Ground-state bootstrap of a star of quartic oscillators

On the whole of ℝ⁴, with ħ = 1, H = ½(p_x² + p_y² + p_z² + p_w²) + V and
  V = 0.1(x⁴ + y⁴ + z⁴ + w⁴) + 2(x²w² + x²y² + x²z²).
Bound the ground energy E₀ on both sides.

Bounds, including derived ones, are rounded outwards (lower ones down, upper ones up). Widths and growth factors come from the printed numbers, and keep two significant digits.

Expanded, V = 0.1x⁴ + 2x²y² + 2x²z² + 2x²w² + 0.1y⁴ + 0.1z⁴ + 0.1w⁴. The ground state is invariant under w → −w, z → −z, y → −y, x → −x, (z, w) → (w, z) and (y, z) → (z, y). The partial derivatives of V are
  V_x = 0.4x³ + 4xy² + 4xz² + 4xw²
  V_y = 4x²y + 0.4y³
  V_z = 4x²z + 0.4z³
  V_w = 4x²w + 0.4w³
Stationarity, ⟨[H, O]⟩ = 0, gives
  O = xp_x: ⟨p_x²⟩ = 0.4⟨x⁴⟩ + 4⟨x²y²⟩ + 4⟨x²z²⟩ + 4⟨x²w²⟩
  O = yp_y: ⟨p_y²⟩ = 4⟨x²y²⟩ + 0.4⟨y⁴⟩
So E₀ = ⟨ε⟩, with ε = 0.3x⁴ + 6x²y² + 6x²z² + 6x²w² + 0.3y⁴ + 0.3z⁴ + 0.3w⁴.

Every state has ⟨O†O⟩ ≥ 0, and the ground state also has ⟨O†[H, O]⟩ ≥ 0, as O cannot lower its energy. For O = ∂_x + W, with a polynomial W, these are ⟨P⟩ ≥ 0 and ⟨N⟩ ≥ 0, where
  P = xV_x + W² − W_x, N = ½V_xx − 2WV_x + 0.5|∇W|², and likewise in the other variables.

From below:
  O = ∂_x + 0.9x: P₁ = 0.4x⁴ + 4x²y² + 4x²z² + 4x²w² + 0.81x² − 0.9
  O = ∂_y + 0.7y: P₂ = 4x²y² + 0.4y⁴ + 0.49y² − 0.7
  O = ∂_z + 0.7z: P₃ = 4x²z² + 0.4z⁴ + 0.49z² − 0.7
  O = ∂_w + 0.7w: P₄ = 4x²w² + 0.4w⁴ + 0.49w² − 0.7
  ε − 0.5P₁ − 0.5P₂ − 0.5P₃ − 0.5P₄ = 0.1x⁴ + 2x²y² + 2x²z² + 2x²w² + 0.1y⁴ + 0.1z⁴ + 0.1w⁴ − 0.405x² − 0.245y² − 0.245z² − 0.245w² + 1.5
This equals 1 + 1.9x²y² + 1.9x²z² + 1.9x²w² + vᵀGv, where the positive pivots of G's Gaussian elimination show that it is a sum of squares:
  v = (w², z², y², x², 1), G = [0.1, 0, 0, 0.05, −0.1225; 0, 0.1, 0, 0.05, −0.1225; 0, 0, 0.1, 0.05, −0.1225; 0.05, 0.05, 0.05, 0.1, −0.2025; −0.1225, −0.1225, −0.1225, −0.2025, 0.5], pivots ≈ 0.10, 0.10, 0.10, 0.025, 0.036
Hence E₀ ≥ 1.

From above:
  O = ∂_x + 4.2x: N₅ = −3.36x⁴ − 33.6x²y² − 33.6x²z² − 33.6x²w² + 0.6x² + 2y² + 2z² + 2w² + 8.82
  O = ∂_y + 2.9y: N₆ = −23.2x²y² − 2.32y⁴ + 2x² + 0.6y² + 4.205
  O = ∂_z + 2.9z: N₇ = −23.2x²z² − 2.32z⁴ + 2x² + 0.6z² + 4.205
  O = ∂_w + 2.9w: N₈ = −23.2x²w² − 2.32w⁴ + 2x² + 0.6w² + 4.205
  −ε − 0.14N₅ − 0.16N₆ − 0.16N₇ − 0.16N₈ = 0.1704x⁴ + 2.416x²y² + 2.416x²z² + 2.416x²w² + 0.0712y⁴ + 0.0712z⁴ + 0.0712w⁴ − 1.044x² − 0.376y² − 0.376z² − 0.376w² − 3.2532
This equals −5 + 2.3x²y² + 2.3x²z² + 2.3x²w² + vᵀGv:
  v = (w², z², y², x², 1), G = [0.0712, 0, 0, 0.058, −0.188; 0, 0.0712, 0, 0.058, −0.188; 0, 0, 0.0712, 0.058, −0.188; 0.058, 0.058, 0.058, 0.1704, −0.522; −0.188, −0.188, −0.188, −0.522, 1.7468], pivots ≈ 0.071, 0.071, 0.071, 0.029, 0.12
Hence E₀ ≤ 5.

Give weight 1 to x, y, z and w and weight 2 to each momentum. Both conditions, for all O up to a total weight, and stationarity, for products of two such O, form a semidefinite program in the moments. Its least and greatest ⟨H⟩ bound E₀, and its duals are checked exactly. The width between the bounds is relative to the zero-point energy, E₀ − min V ≈ 2.14.

constraints | free moments | lower | upper | width | seconds
⟨V⟩ with position moments only | 6 | 0 | none | — | 0.03
weight 2, without ⟨O†[H, O]⟩ ≥ 0 | 6 | 1.06 | none | — | 0.08
weight 2 (19 operators) | 6 | 1.06 | 4.80 | 1.7 | 0.07
weight 3 (55 operators) | 15 | 2.1263 | 2.27 | 0.067 | 0.3
weight 4 (140 operators) | 31 | 2.13581 | 2.1381 | 0.0011 | 1
weight 5 (316 operators) | 61 | 2.1360115 | 2.136025 | 6.3×10⁻⁶ | 3
weight 6 (660 operators) | 112 | 2.13601332 | 2.13601346 | 6.5×10⁻⁸ | 24

Trial states give E₀ ≤ 2.185 (Hartree product) and E₀ ≤ 2.13601341 (15 oscillator states a variable). The bootstrap's upper bound passes the first at weight 4.

With constraints left out at weight 4, each bound's distance from the opposite end of the best interval, [2.13601332, 2.13601341], grows by the factor in brackets:

restriction | lower | upper
momenta appear in no product | 2.118 (×89) | 4.09 (×940)
no product of two momenta | 2.1347 (×6.5) | 2.1387 (×1.3)
no O above weight 2 mixes three variables | 2.13580 (×1.0) | 2.1413 (×2.5)
⟨O†O⟩ only without momenta | 1.65 (×2400) | 2.38 (×120)
no O of weight 4 acts on y, z or w | 2.1297 (×31) | 2.233 (×46)

The same constraints bound other means. The further columns are uncertified.

mean of | certified at weight 4 | a loose optimum at weight 2, without ⟨O†[H, O]⟩ ≥ 0 | Hartree product state
x² | [0.2346, 0.2362] | 0.5755 | 0.21
y² | [0.4417, 0.4431] | 0.76 | 0.43
x²y² | [0.08727, 0.08749] | 0 within 10⁻⁴ | 0.093
z²w² | [0.1992, 0.2018] | 0.83 | 0.19
x⁴ | [0.1738, 0.1753] | 1.086 | 0.14
p_x² | [1.1171, 1.1196] | 0.43 | 1.16

The loose optimum has ⟨x⁴⟩/⟨x²⟩² = 3.28, while the true ratio is in [3.115, 3.186]. The covariance of x² and y² is in [−0.0174, −0.0161], so they are anticorrelated. The variance of x is at least 0.234, so the dipole sum rule makes its polarizability at least 4 × 0.234² ≥ 0.219.